Gap of an XYZ ferromagnet at its factorizing field on the dice lattice

Spins ½ sit on the dice lattice (each hub site has 6 neighbours; each rim site has 3 neighbours). H sums a term h over the bonds: P + 2Q, where P projects on 3|↑↑⟩ − 5|↓↓⟩ and Q on the singlet. Bound the least nonzero level Δ in the limit of large tori.

All bounds are rounded outwards (lower ones down, upper ones up). The percentage width comes from the printed bounds.

In Pauli matrices, h = 3/4 − (49/68)XX′ − (19/68)YY′ − (1/4)ZZ′ − (2/17)(Z + Z′). The two uniform products of |↑⟩ ± (√15/5)|↓⟩ have zero energy, and overlap by 1/4 per site.

Upper bounds. Call one ground state's spin 0 and the orthogonal spin 1. Then h gives 01 the energy 49/34 and 11 the energy 2/17, with amplitude −19/34 for 01 ↔ 10 and −√15/17 for 01 ↔ 11. Waves of a few flips become orthogonal to both ground states on large tori. One flip spread evenly over all sites costs 4 × 15/17 = 60/17. The normalized uniform waves of one flip on hub sites, one flip on rim sites and two on bonds have the matrix [[147/17,−57√2/34,−3√10/17], [−57√2/34,147/34,−3√5/17], [−3√10/17,−3√5/17,347/34]], whose lowest level gives Δ ≤ 3.23. The best one-flip Bloch wave found gives Δ ≤ 3.28. Bloch waves of all configurations within 1, 2 moves of one flip (9, 45 per cell, 0.05 s) give 3.23, 3.22, and 98.8% of the best one's weight is on single flips. Allowing up to 4 moves gains nothing in the first 3 digits.

Lower bounds come from H² ≥ γH. In H², products of disjoint bonds are ≥ 0, and adjacent ones obey {h,h′} ≥ −c(h + h′), with c set by the worse parity sector of three spins:
on ↓↑↑, ↑↓↑, ↑↑↓, ↓↓↓: h + h′ = [[43,−34,0,−15], [−34,68,−34,0], [0,−34,43,−15], [−15,0,−15,50]]/34, {h,h′} = [[612,−1462,1381,−885], [−1462,2312,−1462,1020], [1381,−1462,612,−885], [−885,1020,−885,1250]]/1156, c = 0.5260 ≤ 0.526
Also h ≤ h² ≤ 2h. So each bond is left with γ = 1 − 7 × 0.526 ≈ −2.7, which proves nothing.

Knabe's argument squares the star of bonds at each site, which counts each adjacent pair once and each h² twice. The star of 6 at hub sites has gap ≥ 1.152 and the star of 3 at rim sites has gap ≥ 0.978 (a root of 289x³ − 2312x² + 5138x − 3084). Then each bond is left with γ = 1.152 + 0.978 − 2, and Δ ≥ 0.13.
The squares of bonds have gap ≥ 1.434 (a root of 289x³ − 3179x² + 9698x − 8224). Square each instead, correct the count of h², and pay c for the adjacent pairs left over. Then each bond is left with γ = 2 × 1.434 − 2 − 3 × 0.526 ≈ −0.71, which proves nothing.

A semidefinite program instead splits H² − γH, sharing out its nearby products and each P and Q among clusters so that every cluster's operator is ≥ 0:
clusters added | shapes so far | unknown weights | Δ ≥ | seconds
three connected sites | 3 | 6 | fails (≈ −1.9) | 0.02
a site with its neighbours and all their mutual bonds | 5 | 13 | 0.920 | 0.2
loops of 4 and 6 sites | 7 | 24 | 2.18 | 0.2
all connected sets of 4 | 13 | 66 | 2.25 | 0.3
all connected sets of 5 | 40 | 376 | 2.68 | 0.9
two loops with a common bond, up to 7 sites | 42 | 408 | 2.85 | 1
Without the products of disjoint bonds, the last row would give 0.973.

So 2.85 ≤ Δ ≤ 3.22, a width of 11% of the upper bound.